A two-dimensional donor with Rashba coupling

In effective atomic units, H = ½p² + 2(σ_xp_y − σ_yp_x) − 1/r, with Pauli matrices σ. Enclose E, the lowest level with J_z = L_z + σ_z/2 = 5/2, in the 2D continuum.

Bounds are rounded outwards (lower ones down, upper ones up), and each ε up to which W ≥ 0 is proved is rounded down. Gaps and percentages come from the printed numbers.

Without the attraction, H₀ has the lowest band ½p² − √((2p_y)² + (2p_x)²). Its minimum is at |p| = 2, where the energy is E₀ = −2²/2 = −2.

Absorbing the coupling into a matrix gauge field costs at most (4 + 4)/2, so the diamagnetic inequality gives E ≥ −2 − 4 = −6. Giving 0.08p² to the attraction puts its lowest level in this sector, n = 5/2, at −0.08/0.16. Then the band of H₀ − 0.08p² starts at −2²/1.68 = −50/21. Together, E ≥ −2.8810. From above, the trial function r² e^(−λr) with n, m, spin = 5/2, 2, ↑ has ⟨H⟩ = 0.5λ² − 0.4λ, and λ = 0.4 gives E ≤ −0.08.

To prove E ≥ ε, show that H − ε has no negative eigenvalue. For a share t of the kinetic energy, write H − ε = [t(p² + λ²)/2 − 1/r] + W. The bracket is diagonal in the Sturmians, which are Coulomb functions with the common exponent λ and ⟨1/r⟩ = 1. Its entries are tλn − 1, with n = radial nodes + |m| + ½, so only the first few are negative. If W ≥ 0, then W ≥ WP(PWP)⁻¹PW for any projector P (Aronszajn), and with P on a few Sturmians that leaves a finite matrix. For one function φ, with w = ⟨s, Wφ⟩ on each Sturmian s, the determinant changes sign, so that one negative eigenvalue is lifted, if ⟨φ, Wφ⟩ + Σw²/(tλn − 1) < 0. Sturmians left out of a table have w = 0.

Take t = 0.155, λ = 2.2 and ε = −2.75. Then the band of H₀ − 0.0775p² starts at −2²/1.69 = −400/169. That is at least ε + tλ²/2 = −2.3749, so W ≥ 0. For the single Sturmian φ with n, m, spin = 5/2, 2, ↑,
  Wφ = [4.6475/r + 0.33 + 2(σ_xp_y − σ_yp_x)]φ.
The table has each operator's element between s and φ at λ = 1. By scaling, w is their sum with the weights 0.33/2.2 = 0.15 and 2, plus 4.6475 for s = φ.
s (n, m, spin) | overlap | σ_xp_y − σ_yp_x | w | tλn − 1 | w²/(tλn − 1)
5/2, 2, ↑ | 5/2 | 0 | 5.023 | −0.1475 | −171.1
7/2, 2, ↑ | −√5/2 | 0 | −0.1677 | 0.1935 | 0.1453
7/2, 3, ↓ | 0 | √30/2 | 5.477 | 0.1935 | 155.0
The last column and ⟨φ, Wφ⟩ = 5.023 add up to −11 < 0. That lifts the bracket's only negative entry, so E ≥ −2.75.

Now P takes all Sturmians with n ≤ N. The upper bound is Rayleigh–Ritz's in the same shells, with its own λ, and both are checked in interval arithmetic.
N | functions | λ | t | lower | upper | gap/binding | seconds, given λ
5/2 | 1 | 2.3 | 0.15 | −2.75 | 0.0 | 4.7 | 0.008
7/2 | 3 | 2.4 | 0.131 | −2.679 | −2.40 | 0.47 | 0.008
9/2 | 5 | 2.3 | 0.128 | −2.639 | −2.498 | 0.24 | 0.009
13/2 | 9 | 2.3 | 0.121 | −2.602 | −2.572 | 0.051 | 0.009
17/2 | 13 | 2.3 | 0.12 | −2.5917 | −2.5865 | 0.0088 | 0.007
23/2 | 19 | 2.3 | 0.119 | −2.58972 | −2.58934 | 6.4e-4 | 0.009
31/2 | 27 | 2.3 | 0.1198 | −2.5895546 | −2.5895453 | 1.6e-5 | 0.01
43/2 | 39 | 2.3 | 0.119 | −2.589550846 | −2.589550812 | 5.8e-8 | 0.01
The binding energy obeys 0.589550812 ≤ E₀ − E ≤ 0.589550846, and relative gaps use its lower end. The earlier lower bounds fall short of the best upper one by 578% (diamagnetic inequality), 49% (shared kinetic energy) and 27% (one-function projection).

Perturbation theory from −2/25 adds −12 (|m| = 3) at second order. Its total, −12.08, is below the best lower bound by 1610% of the binding energy.

At N = 31/2 and λ = 2.3, a small t leaves more Sturmians with tλn < 1, and a large t makes W ≥ 0 fail sooner:
t | 1/(tλ) | W ≥ 0 is proved up to ε = | lower
0.01 | 43.5 | −2.0467 | none found
0.03 | 14.5 | −2.1413 | −2.59012
0.07 | 6.21 | −2.3357 | −2.589576
0.1198 | 3.63 | −2.5891 | −2.5895546
0.23 | 1.89 | −3.2058 | −3.206

The best Ritz function's moments (uncertified), with the first trial's in brackets, are ⟨1/r⟩ ≈ 0.717 (0.160), ⟨r⟩ ≈ 1.59 (7.50), ⟨σ_xp_y − σ_yp_x⟩ ≈ −2.23 (0) and ⟨σ_z⟩ ≈ 0.0231 (1.00). The weights of abs(m) = 2 and 3 are 0.5116 and 0.4884.

Other levels, bounded the same way:
sector | level | lower | upper | level − E ≥ | ≤
J_z = 1/2 | 1 | −5.03908 | −5.03907 | −2.44953 | −2.44951
J_z = 3/2 | 1 | −2.94041 | −2.94034 | −0.35086 | −0.35078

The sector's lowest level of H + g(σ_xp_y − σ_yp_x) is concave in g, and its slope is the mean ⟨σ_xp_y − σ_yp_x⟩. So the chords between lower bounds at ±g and E ≤ −2.589550812 enclose that mean.
g | lower at g | lower at −g | mean ≥ | ≤
0.6 | −4.104430908 | −1.426362342 | −2.53 | −1.93
0.06 | −2.725182389 | −2.457436862 | −2.261 | −2.201
0.006 | −2.602955680 | −2.576181197 | −2.2342 | −2.2282